Sturmian bounds for He₈H₉²⁴⁺ as a centred cube with a larger concentric cube

Nucleus 1 (charge 1) is at the origin; nuclei 2–9 (charge 2) are 0.48 from the origin along (±1,±1,±1); nuclei 10–17 (charge 1) are 0.96 from the origin along (±1,±1,±1). They are held fixed. An electron in ℝ³, at distances r₁, …, r₁₇ from them, has H = −½Δ − 1/r₁ − 2/r₂ − … − 2/r₉ − 1/r₁₀ − … − 1/r₁₇ in atomic units. We enclose its ground energy E.

Certified bounds are rounded outwards (lower ones down, upper ones up), and the ratios Mv/v up for E's lower bound and down for its upper one. Gaps and percentages of −E come from the printed bounds.

The point group Oh makes the sites within {2–9} and {10–17} equivalent. The table gives the distances Rᵢⱼ, the potential of the other charges Zⱼ, and ⟨H⟩ (rounded up) in each nucleus's own 1s orbital. Distances, overlaps and matrices are shown rounded, but used unrounded.
site | to 1 | to 2–9 | to 10–17 | Σ Zⱼ/Rᵢⱼ | 1s energy
1 | – | 0.48 (×8) | 0.96 (×8) | 41.7 | −20.8
2 | 0.48 | 0.554 (×3), 0.784 (×3), 0.96 | 0.48, 0.919 (×3), 1.21 (×3), 1.44 | 31.2 | −28.1
10 | 0.96 | 0.48, 0.919 (×3), 1.21 (×3), 1.44 | 1.11 (×3), 1.57 (×3), 1.92 | 23.2 | −17.0
Site 2 gives E ≤ −28.1, and merging all 25 units of charge gives E ≥ −312.5.

In the inner product of −½Δ + k²/2, k/rᵢ = Σₙ Pᵢₙ/n, where Pᵢₙ projects on the n² Sturmians of shell n about site i (hydrogen orbitals, all with exponent k). So H ≥ −k²/2 exactly when K = Σ ZᵢPᵢₙ/n is at most k (Birman–Schwinger). Past shell N, replacing 1/n by 1/(N+1) raises K and gives a lower bound on E, while replacing it by 0 gives an upper bound. As Σₙ Pᵢₙ = 1, either leaves a finite matrix.

For N = 1, K ≤ 12.5 + ½Σ ZᵢPᵢ₁, and that sum's nonzero eigenvalues are those of Mᵢⱼ = S(Rᵢⱼ)Zⱼ, with the overlap S(R) = (1+kR)e^(−kR). For a positive v, the top one lies between the least and greatest (Mv)ᵢ/vᵢ (Collatz–Wielandt). At k = 13.7, S(0.48) = 0.011, S(0.554) = 0.0043 and the rest are under 0.0005. Here are M, with its columns summed over equivalent sites, and a v:
M | 1 | 2–9 | 10–17 | v | Mv/v
1 | 1 | 0.169 | <0.001 | 1 | 1.170
2 | 0.011 | 2.028 | 0.011 | 1 | 2.049
10 | <0.001 | 0.021 | 1.000 | 1 | 1.022
So K ≤ 12.5 + 2.049/2 ≤ 13.7, and E ≥ −93.845.
For the upper bound, K ≥ Σ ZᵢPᵢ₁. At k = 4.8, S(0.48) = 0.330, S(0.554) = 0.256, S(0.784) = 0.111, S(0.919) = 0.066, S(0.96) = 0.056, S(1.11) = 0.031, S(1.21) = 0.021, S(1.44) = 0.0079, S(1.57) = 0.0046 and S(1.92) = 0.0010. Here are M, with its columns summed over equivalent sites, and a v:
M | 1 | 2–9 | 10–17 | v | Mv/v
1 | 1 | 5.279 | 0.447 | 4 | 5.071
2 | 0.330 | 4.311 | 0.597 | 3 | 4.949
10 | 0.056 | 1.193 | 1.108 | 1 | 4.911
So K reaches 4.911 ≥ 4.8, and E ≤ −11.52.

More shells, with k tuned, give these bounds in interval arithmetic. Only functions invariant under Oh are needed, as the ground state is positive.
N | functions | tail 25/(N+1) | lower | upper | gap/(−E) | time
1 | 3 | 25/2 | −91.4 | −11.8 | 214% | 20 ms
2 | 8 | 25/3 | −49.6 | −20.5 | 78% | 20 ms
3 | 15 | 25/4 | −40.3 | −27.7 | 34% | 10 ms
4 | 26 | 5 | −38.2 | −32.3 | 16% | 20 ms
6 | 62 | 25/7 | −37.33 | −36.56 | 2.1% | 20 ms
8 | 122 | 25/9 | −37.273 | −37.181 | 0.25% | 30 ms
12 | 332 | 25/13 | −37.254 | −37.230 | 0.064% | 0.1 s
16 | 704 | 25/17 | −37.250 | −37.238 | 0.032% | 0.5 s
20 | 1282 | 25/21 | −37.2474 | −37.2423 | 0.014% | 2.0 s
From N = 12 to 20 the gap falls like N^−3.0. The upper bound passes site 2's −28.1 by N = 4. An uncertified Ritz calculation in 582 Gaussians gives −37.2416, a weaker upper bound.

A cut only misprices the weight beyond it. Here, uncertified, are the N = 20 trial state's weights ⟨Pᵢₙ⟩ in percent, the Gaussians' ⟨1/rᵢ⟩ = −∂E/∂Zᵢ, and the same derivative of the N = 2 lower bound.
site | n=1 | 2 | 3 | 4 | 5 | 6 | 7 | n>7 | ⟨1/rᵢ⟩ | at N=2
1 | 33.1 | 46.7 | 18.2 | 1.1 | 0.6 | <0.1 | 0.1 | 0.2 | 3.15 | 3.78
2 | 8.0 | 23.9 | 36.4 | 24.7 | 5.8 | 0.5 | 0.2 | 0.5 | 1.98 | 3.60
10 | 0.1 | 1.4 | 7.4 | 20.8 | 31.8 | 25.8 | 9.7 | 3.0 | 1.04 | 2.83
So ⟨−½Δ⟩ ≈ −37.24 + 3.15 + 16×1.98 + 8×1.04 ≈ 5.9. Cutting only some sites from 16 shells to 2 drops the lower bound from −37.25 to −43.24 for {10–17} (16% of −E), −40.52 for {2–9} (8.8%) and −37.27 for {1} (0.054%).

Changing the charge of {10–17}, at N = 16:
charge | E
0.25 | [−30.9867, −30.9801]
0.5 | [−33.0739, −33.0660]
0.75 | [−35.1613, −35.1522]
1 | [−37.250, −37.238]
1.25 | [−39.338, −39.325]
1.5 | [−41.426, −41.413]
E is concave in it, with slope −8⟨1/r₁₀⟩. So the chords from 1 to 0.25 and 1.5 prove 1.0 ≤ ⟨1/r₁₀⟩ ≤ 1.05.